Positive kernels for the spin-½ chain with Ising couplings 1/r³ and a transverse field

Each site n ∈ ℤ has a spin Sₙ of length ½ (ħ = 1), and

H = Σₙ Σᵣ J(r) SˣₙSˣₙ₊ᵣ + Σₙ [−Sᶻₙ],

with J(r) = 1/r³ for every r ≥ 1. Bound the ground-state energy per site, e, with no cut-off on the range.

Bounds are rounded outwards (lower ones down, upper ones up), and each term of a lower bound, such as the self-energy, is rounded down. Gaps and percentages come from the printed numbers.

For a block of ℓ adjacent spins with total spin T, let Q(ℓ) = (Tˣ)² ≥ 0. Summed over positions, it holds each pair at distance r < ℓ with weight 2(ℓ − r), and each (Sˣₙ)² with weight ℓ. Since J = 1, 1/8, 1/27, 1/64, 1/125, 1/216, … is convex, the numbers a(ℓ) = [J(ℓ − 1) − 2J(ℓ) + J(ℓ + 1)]/2 are positive: a(4) ≈ 0.00689, a(5) ≈ 0.00213, a(6) ≈ 0.000828, a(7) ≈ 0.000376, …. Per site, the sum of a(ℓ)Q(ℓ) over ℓ ≥ 4 is ½G(0) (Sˣₙ)² + Σᵣ G(r) SˣₙSˣₙ₊ᵣ, where G equals J for r ≥ 3 and continues inwards along a straight line, G(2) = 101/1728, G(1) = 23/288 and G(0) = 175/1728. G is called a positive kernel because this operator is nonnegative. Odd blocks have half-integer spin and Q ≥ 1/4, so it is even at least (1/4)[a(5) + a(7) + …] ≥ 0.0006.

Taking that operator out of H leaves J − G = 265/288 at r = 1 and 115/1728 at r = 2, the short-range terms, and the self-energy −(175/3456) (Sˣₙ)² = −175/13824. Apart from that constant, this is the sum of the translates of

K = (265/576) (Sˣ₁Sˣ₂ + Sˣ₂Sˣ₃) + (115/1728) Sˣ₁Sˣ₃ − (1/3) (Sᶻ₁ + Sᶻ₂ + Sᶻ₃),

and so at least K's lowest level per site. The sectors of K begin at −0.53732 for even parity of the number of steps down from all spins up and −0.334 for odd. So e ≥ −0.5374 − 0.0127 + 0.0006 = −0.5495.

A matrix-product state of bond dimension 16, with blocks of over 49 spins bounded piecewise by Cauchy–Schwarz, gives e ≤ −0.52954. It has ⟨Q(4)⟩ = 0.69, ⟨Q(5)⟩ = 0.85, ⟨Q(6)⟩ = 1.00, ⟨Q(7)⟩ = 1.15 and ⟨Q(12)⟩ = 1.91. Its Σ a(ℓ)[⟨Q(ℓ)⟩ − min Q(ℓ)] over 4 ≤ ℓ ≤ 49 is 0.0079, which is 40% of the gap from −0.52954 down to −0.5495.

Using only blocks with ℓ ≥ 6 gives G(0), …, G(4) ≈ 0.0249, 0.0215, 0.0181, 0.0147, 0.01137, so J − G ≈ 0.9785, 0.1069, 0.0223, 0.0043. Sharing each remaining term unevenly among its copies on five spins gives

K = 0.24 Sˣ₁Sˣ₂ + 0.24925 Sˣ₂Sˣ₃ + 0.24925 Sˣ₃Sˣ₄ + 0.24 Sˣ₄Sˣ₅ + 0.06 Sˣ₁Sˣ₃ − 0.0131 Sˣ₂Sˣ₄ + 0.06 Sˣ₃Sˣ₅ + 0.01115 Sˣ₁Sˣ₄ + 0.01115 Sˣ₂Sˣ₅ + 0.0043 Sˣ₁Sˣ₅ − 0.5 Sᶻ₂ − 0.5 Sᶻ₄.

The sectors of K begin at −0.52894 for even parity and −0.52894 for odd. So e ≥ −0.5290 − 0.0032 (self-energy) + 0.0001 (odd blocks) − 0.0001 (rounding of the couplings) = −0.5322.

Below, couplings that fit in a cluster are bounded by minimizing over density matrices with equal left and right marginals. The longer ones are each set to their least value, −0.25 J(r), or absorbed in a kernel that equals J at those distances. It is the straight line, or an optimized one that may hold any squares of weighted sums of 25 adjacent spins and reweight the odd blocks. A gap is the distance to −0.52954 as a fraction of |e| ≈ 0.52954.

spins | ΣJ beyond the cluster | bond by bond | gap | straight line | gap | optimized | gap | its time
3 | 0.077 | −0.5491 | 3.7% | −0.5395 | 1.9% | −0.5369 | 1.4% | 0.1 s
4 | 0.040 | −0.542 | 2.4% | −0.5338 | 0.80% | −0.5332 | 0.69% | 0.1 s
5 | 0.024 | −0.5361 | 1.2% | −0.5316 | 0.39% | −0.5309 | 0.26% | 0.1 s
6 | 0.016 | −0.5341 | 0.86% | −0.5308 | 0.24% | −0.53042 | 0.17% | 0.2 s
7 | 0.012 | −0.5327 | 0.60% | −0.53030 | 0.14% | −0.53004 | 0.094% | 1 s

Altogether −0.53004 ≤ e ≤ −0.52954. The lower bound comes from the table's optimized entry for seven spins, by a separate certificate that is not printed. On seven spins the optimized kernel leaves a gap of 0.00050, 6.3 times smaller than the 0.00316 from bounding far bonds one by one. The kernels there, and the uncertified means of SˣₙSˣₙ₊ᵣ, are:

r | J | straight-line G | optimized G | mean with the optimized G | in the trial state
0 | – | 0.0097 | 0.0057 | – | –
1 | 1.0 | 0.0087 | 0.0045 | −0.059 | −0.059
2 | 0.13 | 0.0077 | 0.0032 | 0.014 | 0.015
3 | 0.037 | 0.0068 | 0.0026 | −0.004 | −0.006
4 | 0.016 | 0.0058 | 0.0024 | −0.004 | 0.002
5 | 0.0080 | 0.0048 | 0.0026 | 0.014 | −0.001
6 | 0.0046 | 0.0039 | 0.0031 | −0.059 | 0.0002